Two electrons in a plane and a fixed charge of −0.5 in a trap, odd under reflection: finding a lower bound with a short, complete proof

Electrons 1 and 2 move in the xy plane around a fixed centre of charge −0.5. Their distances from it are a and b, and from each other u, and ∇ acts on the coordinates of both. A harmonic trap of frequency 0.25 pulls both towards the centre. E is the lowest level with orbital angular momentum 0 whose spatial wave function is odd under y → −y. In atomic units
  H = −∇²/2 + V, with V = 1/(2a) + 1/(2b) + 1/u + a²/32 + b²/32.
A large variational calculation gives E ≈ 1.669537 (computed). The task is to prove a lower bound without a basis set.

Use Hylleraas's coordinates s = a + b, t = a − b and u. Let p = ab, and let c = (a² + b² − u²)/(2ab) be the cosine of the angle at the centre. So V = 1/u + s/(2p) + s²/64 + t²/64, and the configurations are |t| ≤ u ≤ s. The Cartesian coordinates x₁, y₁, x₂, y₂ are measured from the centre. The lowest state is unique and has no nodes beyond those that its symmetry forces, so it is χ times a function of s, t and u that is even in t, where χ = x₁y₂ − y₁x₂. As ∇²χ = 0, ∇²(χf) = χΔf, where Δf = ∇²f + 2∇χ·∇f/χ. Then
  |∇s|² = 2, |∇t|² = 2, |∇u|² = 2, ∇s·∇t = 0, ∇s·∇u = s(1 − c)/u, ∇t·∇u = t(1 + c)/u, Δs = 3s/p, Δt = −3t/p, Δu = 6/u.

The local energy of φ = χ exp(−S) is
  W = Hφ/φ = V + ΔS/2 − |∇S|²/2.
For any state ψ of this form, integration by parts gives ⟨ψ|H − W|ψ⟩ = ∫|∇ψ − ψ∇φ/φ|²/2 ≥ 0, so E ≥ inf W (Barta's inequality). Here S must be finite inside the region. It may have cusps, but no kink across a surface, which would add a delta function to W. To be checked by hand, the proof must be short, so allow at most 35 terms in the numerator of W minus a constant, as one fraction in s, t and u. Limits are for ε → 0⁺. Proved bounds are rounded outwards.

A beam search adds simple terms to S one at a time, within that limit, with constants sized from the variational calculation. At each step it keeps up to three forms of S, judged by their gap to the computed E and the length of the numerator, and in all it tries about 60. The steps below retrace the winning form, and show in hindsight that all but the last fall short of the final bound. Each new term is compared with others that are picked afterwards, from those that do clearly worse, or from the best few of those that are too long for the search.

Start with S = αs + β(a² + b²), for which
  W = 1/u + 8β + (3α + 1)s/(2p) + s²/64 + t²/64 − (α + βa + βb)² − (βa − βb)².
A search over simple configurations finds one that bounds inf W from above.
  At s = 6, t = 2, u = 6 (in line on opposite sides of the centre), W is W₁ = −α² − 12αβ − 40β² + 9α/8 + 8β + 7/6.
So inf W ≤ W₁ = 607/384 − (16α + 96β − 9)²/256 − (32β − 5)²/256. Whatever the coefficients, that is at most 1.581.

Some candidates for a term γf, with all the coefficients optimized (computed):
  f | terms in the numerator | best γ | inf W
  u²/(5 + s)³ | 65 | −16 | 1.617
  ln(100 + s²) | 23 | 1.4 | 1.571
  u/(10 + s)² | 52 | −33 | 1.632
  t²u/s | 22 | no gain (meaning under about 1% of what is left to gain)
  ln(5 + u) | 24 | −1.4 | 1.636
  t² | 10 | no gain
The winning form has f = ln(5 + u), for which Δf = 6/(u(5 + u)) − 2/(5 + u)², so that S = αs + β(a² + b²) + γ ln(5 + u).
The optimum has α ≈ −0.124, β ≈ 0.125 and γ ≈ −1.40. To leave room to round the coefficients, aim for E ≥ 1.63. No short proof of that is found, nor of E ≥ 1.62, so settle for E ≥ 1.6. The best bound proved along the way is E ≥ 1.63, with S = −s/8 + (a² + b²)/8 − 11 ln(5 + u)/8, but its proof is not short enough to check by hand.

Round the coefficients to fractions one at a time, optimizing the rest again. Repeat with larger denominators, and keep the shortest proof found. With S = −s/8 + (a² + b²)/8 − 3 ln(5 + u)/2,
  ∂S/∂s = −1/8 + a/8 + b/8
  ∂S/∂t = a/8 − b/8
  ∂S/∂u = −3/(2(5 + u))
  ΔS = 2 − 3s/(8p) − 9/(u(5 + u)) + 3/(5 + u)²
Multiply W − 1.6 by D = 320u(5 + u)²(s² − t²), which is positive, one part at a time:
  D(V − 1.6) = 8000s² + 16000su − 8000t² − 9600s²u + 6400su² + 9600t²u − 4800s²u² + 640su³ + 4800t²u² + 125s⁴u − 512s²u³ − 125t⁴u + 512t²u³ + 50s⁴u² − 50t⁴u² + 5s⁴u³ − 5t⁴u³
  DΔS/2 = −7200s² − 6000su + 7200t² + 7040s²u − 2400su² − 7040t²u + 3200s²u² − 240su³ − 3200t²u² + 320s²u³ − 320t²u³
  D|∇S|²/2 = 5u(5 + u)²(s − 1)²(s² − t²) − 120s(5 + u)(s − 1)(u² − t²) + 5t²u(5 + u)²(s² − t²) − 120t²(5 + u)(s² − u²) + 720u(s² − t²)
    = 845s²u − 600st² + 600su² − 845t²u − 250s³u − 550s²u² + 130st²u + 120su³ + 550t²u² + 125s⁴u − 100s³u² − 115s²u³ + 100st²u² − 125t⁴u + 115t²u³ + 50s⁴u² − 10s³u³ + 10st²u³ − 50t⁴u² + 5s⁴u³ − 5t⁴u³
  N = D(W − 1.6) = 800s² + 10000su − 800t² − 3405s²u + 600st² + 3400su² + 3405t²u + 250s³u − 1050s²u² − 130st²u + 280su³ + 1050t²u² + 100s³u² − 77s²u³ − 100st²u² + 77t²u³ + 10s³u³ − 10st²u³
Using the symmetry, put t = svw and u = sv, with s ≥ 0, 0 ≤ v ≤ 1 and 0 ≤ w ≤ 1. Then
  N = 800s² + 10000s²v − 3405s³v + 250s⁴v + 3400s³v² − 1050s⁴v² − 800s²v²w² + 100s⁵v² + 280s⁴v³ + 600s³v²w² − 77s⁵v³ + 3405s³v³w² + 10s⁶v³ − 130s⁴v³w² + 1050s⁴v⁴w² − 100s⁵v⁴w² + 77s⁵v⁵w² − 10s⁶v⁵w²
Rounding each coefficient down gives N ≥ Q, where
  Q = s²Q₁
  Q₁ = 800 + 10000v − 3500sv + 250s²v + 3400sv² − 1100s²v² − 800v²w² + 100s³v² + 280s²v³ + 600sv²w² − 77s³v³ + 3400sv³w² + 10s⁴v³ − 130s²v³w² + 1000s²v⁴w² − 100s³v⁴w² + 77s³v⁵w² − 10s⁴v⁵w²
    = v(1 − v²w²)(500 + 200sv + 13s²v²)(6 − s)²/2 + vw²(100 + 9s²v²)(2 − 5v)² + 5(1 − vw²)(5 + 2v)(5 − 2sv)² + s³v³(1 − v²w²)(2 + 7s)/2 + 175 + 750v + 225vw² + 1450v²w² + 6s²v³ + 100sv²w² + 6500v³w² + 200sv³w² + 184s²v³w² + 3600sv⁴w² + 20s²v⁴w² + 9s²v⁵w²
In the final forms, every term is a product of squares and of factors that are nonnegative in the allowed ranges, so W ≥ 1.6 everywhere, and E ≥ 1.6.